Spin-polarized electrons in the n = 0 Landau level at ν = 2/3 with Thomas–Fermi repulsion: bounds in the thermodynamic limit

Spin-polarized electrons are restricted to the n = 0 Landau level of the infinite plane, at filling ν = 2/3. In units of the magnetic length ℓ and e²/ℓ, the potential's Fourier transform is 2πf(q)/q with f = q/(1/2 + q), the level's form factor is F(q) exp(−q²/4) with F = 1, and a uniform background cancels the q = 0 term. Bound e, the least energy per particle of a translation-invariant state.

Bounds are rounded outwards (lower ones down, upper ones up). Gaps come from the printed numbers.

A full level has the exchange energy −X, with X = ½∫ f F² exp(−q²/2) dq ≈ 0.330937 (rounded up), and uniform Hartree–Fock has e₀ = −νX ≈ −0.22062. Fourier components b_G of the local filling add Σ b_G² U(G)/(2ν), where U is the direct minus the exchange potential. These periodic states (the crystals are triangular), averaged over translations, bound e from above. Each shows its first shells with |b_G| > 0.002, with U at the unrounded G, and r collects the other shells and the rounding.
Stripes of wave number 1.55, G ≈ 1.55, 3.10, 6.20: e₀ + (3/4)·[2·0.276²·(−0.160) + 2·0.138²·(−0.066) + 2·0.069²·(−0.012) + r] ≤ −0.240, with r ≈ 3×10⁻⁵.
Hole crystal, G ≈ 1.56, 2.69, 3.11: e₀ + (3/4)·[6·0.182²·(−0.160) + 6·0.055²·(−0.091) + 6·0.029²·(−0.066) + r] ≤ −0.24596, with r ≈ −4×10⁻⁶.
Two-hole bubbles, G ≈ 1.10, 1.90, 2.20: e₀ + (3/4)·[6·0.172²·(−0.100) + 6·0.013²·(−0.151) + 6·0.021²·(−0.129) + r] ≤ −0.236, with r ≈ −0.003.
Three-hole bubbles, G ≈ 0.90, 1.56, 1.80: e₀ + (3/4)·[6·0.170²·(−0.026) + 6·0.006²·(−0.160) + 6·0.027²·(−0.156) + r] ≤ −0.226, with r ≈ −0.003.

The pair projector on relative angular momentum m has the Fourier transform 4π L_m(q²) exp(−q²/2), with Laguerre's L_m. A positive-definite interaction costs at least its Hartree energy less its self-energy, which for that projector is ν − (−1)^m per particle. Pairs with even m don't occur, so their energies can be changed freely, and the others can be lowered. So add any pair energies w_m with w_m ≤ 0 for odd m and P(q) = f F² + 2q Σ w_m L_m(q²) ≥ 0 for q ≥ 0. As hole pairs can't be negative, the number of pairs per particle at each odd m is also at least 2(2ν − 1)/ν = 1. Then e ≥ −X − (1/3) Σ_even w_m + (2/3) Σ_odd w_m.
With w₀, …, w₂ = −0.282, −0.029, 0, Σ w_m L_m(x) = −0.311 + 0.029 x, at x = q². An exact root count shows P ≥ 0, with a local minimum of 3.2×10⁻⁵ at q ≈ 1.73. So e ≥ −0.330937 + (−1/3)·(−0.282) + (2/3)·(−0.029) ≥ −0.25628.
With w₀, …, w₄ = −0.3033, −0.0381, −0.0059, 0, 0.0009, Σ w_m L_m(x) = −0.3464 + 0.0463 x − 0.0005 x²/2! − 0.0036 x³/3! + 0.0009 x⁴/4!, at x = q². An exact root count shows P ≥ 0, with local minima of 0.00040 at q ≈ 1.59 and 0.0081 at q ≈ 3.04. So e ≥ −0.330937 + (−1/3)·(−0.3083) + (2/3)·(−0.0381) ≥ −0.25358.

The table gives the best such bound, with w_m to six places, as more m are used, so its rows are separate certificates that can beat the more coarsely rounded working above. It also describes the dual optimum (uncertified): the rings where P = 0, which carry all its structure factor, and its pairs per particle in each channel, which would be 4/3 without correlations.
m ≤ | e ≥ | gap | first rings, q | pairs, m = 1, 3, … | time
0 | −0.33094 | 335% | – | – | 60 ms
2 | −0.25627 | 41% | 1.73 | 1.00 | 0.1 s
4 | −0.25350 | 30% | 1.59, 3.08 | 1.00, 1.00 | 0.1 s
6 | −0.25350 | 30% | 1.59, 3.08 | 1.00, 1.00, 2.60 | 0.1 s
8 | −0.25350 | 30% | 1.59, 3.08 | 1.00, 1.00, 2.60, 1.23 | 0.1 s
12 | −0.25328 | 29% | 1.57, 2.62, 3.21 | 1.00, 1.07, 2.34, 1.11 | 0.2 s
20 | −0.25318 | 28% | 1.55, 2.23, 2.86 | 1.00, 1.10, 2.24, 1.22 | 0.3 s
32 | −0.25317 | 28% | 1.55, 2.10, 2.59 | 1.00, 1.10, 2.21, 1.25 | 0.9 s
So −0.25317 ≤ e ≤ −0.24596, with the lower bound from the row m ≤ 32, whose own certificate isn't printed. Gaps are shares of e₀ − (−0.24596) = 0.02534, and include the trial state's error.

Other fillings, with m ≤ 20:
ν | e ≥ | e ≤ | best state tried
1/6 | −0.10489 | −0.10188 | electron crystal
1/4 | −0.14278 | −0.13503 | electron crystal
1/3 | −0.17542 | −0.16098 | electron crystal
2/5 | −0.19835 | −0.17843 | electron crystal
1/2 | −0.22834 | −0.20201 | electron crystal